Heat-bath dynamics of the paths of a 4-state Markov chain

A doubly infinite sequence of the letters a, b, c, d is a stationary Markov chain, whose transition matrix is [[4,0,1,0], [3,0,1,1], [2,1,2,0], [1,1,2,1]]/5. At rate 1 each site is redrawn given all the others. Bound the generator's gap Δ in equilibrium.

All bounds are rounded outwards (lower ones down, upper ones up). The percentage width comes from the printed bounds, as does the percentage after “at least”, which is rounded down.

Minus the generator is H = Σhᵢ, with projectors hᵢ = 1 − (conditional average over site i). In each context, with a dot for that site, the odds of a:b:c:d are
8:0:1:0 in a·a
2:0:1:0 in a·c
12:0:2:1 in b·a
0:0:1:1 in b·b
3:0:2:2 in b·c
8:3:4:0 in c·a
2:1:4:0 in c·c
4:3:4:1 in d·a
0:0:2:1 in d·b
1:1:4:2 in d·c
0:1:0:1 in d·d
Elsewhere its value is forced.
The moves connect all fillings of 5 or more sites, so only constants are invariant.

H² is H plus anticommutators, and only nearby ones can be negative. They obey {hᵢ,hⱼ} ≥ −c(hᵢ + hⱼ), with c the largest canonical correlation below 1 between the two sites, given the rest. The leading cases, one for each nonzero value:
context | joint weights | c²
a··a | [[64,0,8,0], [0,0,0,0], [8,3,4,0], [0,0,0,0]] | 86/405
b··a | [[48,0,6,0], [0,0,0,0], [8,3,4,0], [4,3,4,1]] | 12600x² − 4181x + 113 = 0, x = 0.302
b··b | [[0,0,3,0], [0,0,0,0], [0,0,2,0], [0,0,2,1]] | 5/21
b··c | [[12,0,6,0], [0,0,0,0], [2,1,4,0], [1,1,4,2]] | 11760x² − 4853x + 287 = 0, x = 0.341
b··d | [[0,0,0,0], [0,0,0,0], [0,1,0,0], [0,1,0,1]] | 1²/(1·2·2·1) = 1/4
c··a | [[32,0,4,0], [12,0,2,1], [16,6,8,0], [0,0,0,0]] | 23625x² − 5815x + 226 = 0, x = 0.198
c··b | [[0,0,2,0], [0,0,1,1], [0,0,4,0], [0,0,0,0]] | 3/7
c··c | [[8,0,4,0], [3,0,2,2], [4,2,8,0], [0,0,0,0]] | 2205x² − 901x + 82 = 0, x = 0.272
d··b | [[0,0,1,0], [0,0,1,1], [0,0,4,0], [0,0,2,1]] | 13/48
d··d | [[0,0,0,0], [0,0,0,1], [0,2,0,0], [0,1,0,1]] | 7/12
So c ≤ 0.764: H² ≥ (1 − 2c)H has coefficient −0.528 and fails.

The transfer matrix on a, b, c, d is [[4,0,1,0], [3,0,1,1], [2,1,2,0], [1,1,2,1]]/5. From x²(5x − 2)(x − 1) = 0 its top eigenvalue is 1, with left vector (51, 4, 19, 1) and right (1, 1, 1, 1). So P(aa) = 68/125, P(ac) = 17/125, P(ba) = 4/125, P(bc) = 4/375, P(bd) = 4/375, P(ca) = 38/375, P(cb) = 19/375, P(cc) = 38/375, P(da) = 1/375, P(db) = 1/375, P(dc) = 2/375, P(dd) = 1/375.

Upper bounds. A test function Σₓe^(ikx)uₓ gives Δ ≤ f/S, its Dirichlet form over its variance, per site. Below, [w] is 1 where the string w occurs and 0 elsewhere. For u = [a] − [d] at k = 0, f sums probability × rate × |change|² over one direction of each move that contributes: a(c→a)a 34/625 × 8/9 × 1; a(c→a)c 34/625 × 2/3 × 1; b(c→a)a 8/1875 × 4/5 × 1; b(c→a)c 8/1875 × 3/7 × 1; b(d→a)a 4/1875 × 4/5 × 4; b(d→a)c 8/1875 × 3/7 × 4; b(d→c)a 4/1875 × 2/15 × 1; b(d→c)b 4/1875 × 1/2 × 1; b(d→c)c 8/1875 × 2/7 × 1; c(b→a)a 19/625 × 8/15 × 1; c(b→a)c 19/1875 × 2/7 × 1; c(c→a)a 76/1875 × 8/15 × 1; c(c→a)c 76/1875 × 2/7 × 1; d(b→a)a 1/625 × 1/3 × 1; d(b→a)c 1/1875 × 1/8 × 1; d(c→a)a 4/1875 × 1/3 × 1; d(c→a)c 4/1875 × 1/8 × 1; d(d→a)a 1/1875 × 1/3 × 4; d(d→a)c 2/1875 × 1/8 × 4; d(d→b)a 1/1875 × 1/4 × 1; d(d→b)c 2/1875 × 1/8 × 1; d(d→b)d 1/1875 × 1/2 × 1; d(d→c)a 1/1875 × 1/3 × 1; d(d→c)b 1/1875 × 2/3 × 1; d(d→c)c 2/1875 × 1/2 × 1. S is the Fourier sum of the covariances at all distances, and both come from unrounded values. The best few distinct bounds from each length of string, with k the best multiple of π/2 or π/3 for each u:
u | mean | covariance at distance 0, 1, … | k | S | f | Δ ≤
[a] | 17/25 | 136/625, 51/625, 17/625 | 0 | 884/1875 | 0.148 | 0.314
[d] | 1/75 | 74/5625, 14/5625, 1/1125 | 0 | 356/16875 | 0.0080165 | 0.380
[a] − [b] | 47/75 | 1916/5625, 671/5625, 236/5625 | 0 | 0.719 | 0.222 | 0.309
[a] − [d] | 2/3 | 56/225, 112/1125, 224/5625 | 0 | 392/675 | 0.1633 | 0.282
[aa] | 68/125 | 0.248, 0.139, 816/15625 | 0 | 1292/1875 | 0.274 | 0.398
[bd] | 4/375 | 0.0106, −16/140625, 44/140625 | 0 | 964/84375 | 0.00637 | 0.558
Optimizing u on 2, 3, 4, 5 sites (8, 22, 60, 164 parameters, 0.08 s) gives Δ ≤ 0.242, 0.233, 0.232, 0.231 at k = 0.

Lower bounds. Let εₘ be the least nonzero level of m consecutive terms with the worst fixed boundary. Terms more than 1 apart commute, so their products are ≥ 0, and ‖h‖ ≤ 1. Squaring the block and adding its translates, as Knabe did, then gives Δ ≥ (mεₘ − 1)/(m − 1), which no length below makes positive. A semidefinite program also finds a γ for which H² − γH splits into positive m-term pieces and positive distant products, so Δ ≥ γ.
m | largest matrix | εₘ ≥ | that boundary | unknowns in the program | γ | seconds
2 | 12 | 0.2362 | d…d | 29 | fails (≈ −0.31) | 0.04
3 | 34 | 0.0865 | d…d | 317 | 0.0778 | 0.2
4 | 94 | 0.0172 | c…d | 2663 | 0.198 | 5
5 | 258 | 0.00388 | a…d | – | not run | 0.1

So 0.198 ≤ Δ ≤ 0.231, a width of 14% of the upper bound. The level ε₅ ≤ 0.00389, with 2, 14, 27, 36, 21% of its energy on successive terms, lies at least 98% below Δ: the ends put it inside the bulk gap.